The order of the low levels of Li₂He⁶⁺ (line, R = 0.6 bohr)

Two electrons move in the continuum around fixed nuclei: Li(1), He and Li(2) lie on a line in that order, with spacing R, where R = 0.6. In atomic units Ĥ = h₁ + h₂ + 1/r₁₂, with h = −∇²/2 − 3/r_Li(1) − 2/r_He − 3/r_Li(2). Energies omit the nuclear repulsion, 2·6/0.6 + 9/1.2 = 27.5. The point group is D∞h, of whose rotations about the z axis only multiples of 45° are used to sort the states. Levels are numbered 1¹Σg⁺, 2¹Σg⁺, … in each sector. How much of their order can be proved?

Bounds are rounded outwards (lower ones down, upper ones up). Gaps come from the printed numbers.

The states of h below −2.5 are counted by the eigenvalues above 1 of its Birman–Schwinger kernel. Expanding that in 1518 Sturmians, with a bound on the rest, shows that eigenvalue number 15 is at most 0.956, so there are only 14: 4×σg + 2×σu + 2×πu + πg + δg. Gaussian orbitals |i⟩ approximate those, and 3×σg + πg + 2×σu + 2×πu + δg more allow for correlation. Bounds on their residuals prove h ≥ Σ eᵢ|i⟩⟨i| − 2.5(1 − P), where P projects on all 27. These are the main ones used below, with their radius about the centre of charge, their mean inverse distance from each kind of centre (which shows where they sit) and their e:

orbital | √⟨r²⟩ | ⟨1/r_Li(1)⟩ | ⟨1/r_He⟩ | e
1σg | 0.583 | 1.92 | 2.53 | −11.773
1σu | 0.759 | 2.21 | 1.58 | −9.313
1πu | 0.995 | 1.08 | 1.29 | −5.567
2σg | 1.03 | 1.46 | 1.79 | −5.345
3σg | 1.4 | 0.98 | 0.93 | −4.300
1πg | 1.4 | 0.89 | 0.86 | −3.622
2σu | 1.7 | 0.83 | 0.74 | −3.595

Without repulsion a configuration has its bare energy, the sum of its e. A state with an electron outside P is only known to lie above −11.773 − 2.5 = −14.273, a ceiling on every bound from these orbitals. Bazley's projection restores part of the repulsion: by Cauchy–Schwarz, 1/r₁₂ is at least the operator that is (Q r₁₂ Q)⁻¹ on a set Q of configurations and 0 elsewhere, so that replacement lowers every level. Here Q holds all 729 products, and the true Ĥ in the same space gives upper bounds (10 s). Each gap is relative to the level's distance below the one-electron ion at −11.772.

level | leading configuration (uncertified) | its bare energy | lower | upper | gap
1¹Σg⁺ | (1σg)² 98% | −11.773 − 11.773 = −23.546 | −21.967 | −21.884 | 0.82%
1³Σu⁺ | 1σg 1σu over 99% | −11.773 − 9.313 = −21.086 | −20.067 | −20.054 | 0.16%
1¹Σu⁺ | 1σg 1σu 98% | −11.773 − 9.313 = −21.086 | −19.305 | −19.166 | 1.9%
2¹Σg⁺ | (1σu)² 93% | −9.313 − 9.313 = −18.626 | −17.273 | −17.181 | 1.7%
1³Πu | 1σg 1πu 99% | −11.773 − 5.567 = −17.340 | −16.356 | −16.339 | 0.37%
1¹Πu | 1σg 1πu 97% | −11.773 − 5.567 = −17.340 | −16.189 | −16.138 | 1.2%
1³Σg⁺ | 1σg 2σg 97% | −11.773 − 5.345 = −17.118 | −16.096 | −16.075 | 0.49%
3¹Σg⁺ | 1σg 2σg 85% | −11.773 − 5.345 = −17.118 | −15.776 | −15.677 | 2.5%
2³Σg⁺ | 1σg 3σg 98% | −11.773 − 4.300 = −16.073 | −15.268 | −15.240 | 0.81%
4¹Σg⁺ | 1σg 3σg 90% | −11.773 − 4.300 = −16.073 | −15.181 | −15.105 | 2.3%
2³Σu⁺ | 1σg 2σu 99% | −11.773 − 3.595 = −15.368 | −14.719 | −14.695 | 0.82%
2¹Σu⁺ | 1σg 2σu 97% | −11.773 − 3.595 = −15.368 | −14.676 | −14.627 | 1.7%
1¹Πg | 1σg 1πg 92% | −11.773 − 3.622 = −15.395 | −14.634 | −14.598 | 1.3%
1³Πg | 1σg 1πg 97% | −11.773 − 3.622 = −15.395 | −14.632 | −14.597 | 1.2%

The same calculation puts every other level at −14.273 or above, so exactly 6·1 + 2·2 + 4·3 + 2·6 = 34 states lie lower, counting each level's spin and spatial degeneracy. The proved order is 1¹Σg⁺ < 1³Σu⁺ < 1¹Σu⁺ < 2¹Σg⁺ < 1³Πu < 1¹Πu < 1³Σg⁺ < 3¹Σg⁺ < 2³Σg⁺ < 4¹Σg⁺ < 2³Σu⁺ < {2¹Σu⁺, 1¹Πg, 1³Πg}, with overlapping enclosures in braces. Repulsion puts 2³Σu⁺ below 1³Πg, although 1σg 2σu starts 0.027 above 1σg 1πg.

Separate Temple–Lehmann bounds with correlated Gaussians narrow 1¹Σg⁺ to [−21.88954331, −21.88953520], 1³Σu⁺ to [−20.05508504, −20.05507890] and 1¹Σu⁺ to [−19.1754061, −19.1753914].

Where one configuration makes up at least half of both a triplet and a singlet of the same symmetry, the best of these enclosures test Hund's rule. The means are those of the pure configuration in each spin:

configuration | levels | ⟨r₁₂⟩ | ⟨1/r₁₂⟩ | singlet − triplet | lower level
1σg 1σu | 1³Σu⁺, 1¹Σu⁺ | 1.08, 0.657 | 1.05, 2.02 | [0.87967280, 0.87969364] | triplet
1σg 1πu | 1³Πu, 1¹Πu | 1.13, 1.00 | 1.03, 1.29 | [0.150, 0.218] | triplet
1σg 2σg | 1³Σg⁺, 3¹Σg⁺ | 1.10, 1.03 | 1.09, 1.53 | [0.299, 0.419] | triplet
1σg 3σg | 2³Σg⁺, 4¹Σg⁺ | 1.40, 1.38 | 0.835, 0.942 | [0.059, 0.163] | triplet
1σg 2σu | 2³Σu⁺, 2¹Σu⁺ | 1.73, 1.72 | 0.688, 0.774 | [0.019, 0.092] | triplet
1σg 1πg | 1³Πg, 1¹Πg | 1.43, 1.42 | 0.831, 0.893 | [−0.037, 0.034] | undecided